Flux 0 or π in the extended Hubbard model on the sawtooth chain

Spin-½ electrons move on an infinite one-dimensional lattice with sites A and B in each cell. Each cell's bonds, with the far end's cell offset in brackets, are of two types:
  α (base): A–A(1)
  β (teeth): A–B, B–A(1)
Coordination numbers are 4 for A, and 2 for B.

  H = Σ_bonds [−t T_ij + V n_i n_j] + Σ_sites U d_i,

with T_ij = Σ_σ (c†_iσ c_jσ + h.c.), n_i = n_i↑ + n_i↓ and d_i = n_i↑ n_i↓. Here t = 1, V = 0.5 and U = 4. In a second model t has the opposite sign on A–A(1), in every cell. Which has the lower ground-state energy per site e, at n = 1/4, 1/2, 1, 5/4 and 3/2 electrons per site?

Bounds are rounded outwards (lower ones down, upper ones up), and a tiny safety margin can shift even round values. Gaps come from the printed numbers.

Only the product of signs around a ring matters. The mean diagonal element of the k-th power of the matrix −t_ij sums closed walks of k steps. For k = 2 to 5 it is 3, −3, 17 and −35 in the first model, and 3, 3, 17 and 35 in the second, so rings of three sites tell them apart.

Lower bounds come from Anderson's argument. In a symmetry-averaged state equivalent terms have equal means, so one cell of H − μ Σ n_i has the same mean as any cluster operator h with the same total coefficient for each type of term. That mean is at least the lowest level of h over all particle numbers. In the second model the symmetries may change signs of c, so within a type a hopping on a reversed bond counts with a minus sign. The coefficients are optimized on the sites A0 B0 A1 B1, and then on A0 B0 A1 B1 A2 B2 A3, there with T_ij and S_i·S_j allowed on further pairs (S_i the spin at i), in 2 s a point. Sites are named by position, so B1 is site B of cell 1. Upper bounds are from matrix-product states of bond dimension up to 56. The gap between the two is given relative to the energy that the upper bound gains over uncorrelated sites, filled at random so as to minimize just the on-site terms.

For the first model at n = 1, with sites numbered from 1 as listed, the coefficients on four sites, at μ = 4.11, round to
  h = −T_13 − 0.88 T_12 − 0.98 T_23 − 0.14 T_34 + 0.41 d_1 + 3.59 d_3 + 3.33 d_2 + 0.67 d_4 + 0.5 n_1 n_3 − 1.06 n_1 n_2 + 0.5 n_2 n_3 + 1.56 n_3 n_4 + 0.26 n_1 − 4.37 n_3 − 2.4 n_2 − 1.71 n_4.
With 0, 1, 2, … electrons the lowest levels are about 0.00, −5.08, −8.37, −8.791, −8.789, −8.788, −8.782, −7.12, −2.44. The proved minimum gives e ≥ [−8.7907 + 4.11 × 2]/2 ≥ −0.2854. A separate certificate, not shown, has less rounded coefficients, and its own minimum over all particle numbers gives −0.2847.

For the second, the coefficients on four sites, at μ = 2.79, round to
  h = T_13 − 0.93 T_12 − 0.99 T_23 − 0.08 T_34 + 0.57 d_1 + 3.43 d_3 + 3.33 d_2 + 0.67 d_4 + 0.5 n_1 n_3 − 0.88 n_1 n_2 + 0.45 n_2 n_3 + 1.43 n_3 n_4 + 0.72 n_1 − 3.51 n_3 − 0.97 n_2 − 1.82 n_4.
The levels are about 0.00, −3.95, −5.52, −5.942, −5.939, −5.931, −5.69, −2.44, 2.84. The proved minimum gives e ≥ [−5.9416 + 2.79 × 2]/2 = −0.1808. A separate certificate with less rounded coefficients gives −0.1793.

The table's other lower bounds, including all those on 7 sites, come from separate certificates that are not shown. Unless stated otherwise, what follows uses the better lower bound in each row.
n | model | lower bound, 4 sites | lower bound, 7 sites | upper bound | uncorrelated sites | gap
1/4 | first | −0.8091 | −0.7354 | −0.6876 | 0.0469 | 6.5%
1/4 | second | −0.5001 | −0.4142 | −0.4009 | 0.0469 | 3.0%
1/2 | first | −1.2715 | −0.9992 | −0.9428 | 0.1875 | 5.0%
1/2 | second | −0.6522 | −0.6099 | −0.6074 | 0.1875 | 0.31%
1 | first | −0.2847 | −0.0922 | −0.0795 | 0.7500 | 1.5%
1 | second | −0.1793 | −0.0385 | −0.0212 | 0.7500 | 2.2%
5/4 | first | 1.0368 | 1.1642 | 1.1908 | 2.1719 | 2.7%
5/4 | second | 0.7495 | 0.9203 | 0.9660 | 2.1719 | 3.8%
3/2 | first | 2.5360 | 2.6992 | 2.7193 | 3.6875 | 2.1%
3/2 | second | 2.0154 | 2.3313 | 2.4043 | 3.6875 | 5.7%

The second energy minus the first lies, at
  n = 1/4: between −0.4142 + 0.6876 = 0.2734 and −0.4009 + 0.7354 = 0.3345, so the first model is lower.
  n = 1/2: between −0.6099 + 0.9428 = 0.3329 and −0.6074 + 0.9992 = 0.3918, so the first model is lower.
  n = 1: between −0.0385 + 0.0795 = 0.041 and −0.0212 + 0.0922 = 0.071, so the first model is lower.
  n = 5/4: between 0.9203 − 1.1908 = −0.2705 and 0.9660 − 1.1642 = −0.1982, so the second model is lower.
  n = 3/2: between 2.3313 − 2.7193 = −0.388 and 2.4043 − 2.6992 = −0.2949, so the second model is lower.
The 4-site bounds already decide n = 1/4, 1/2, 5/4 and 3/2. By continuity the two energies cross between n = 1 and 5/4.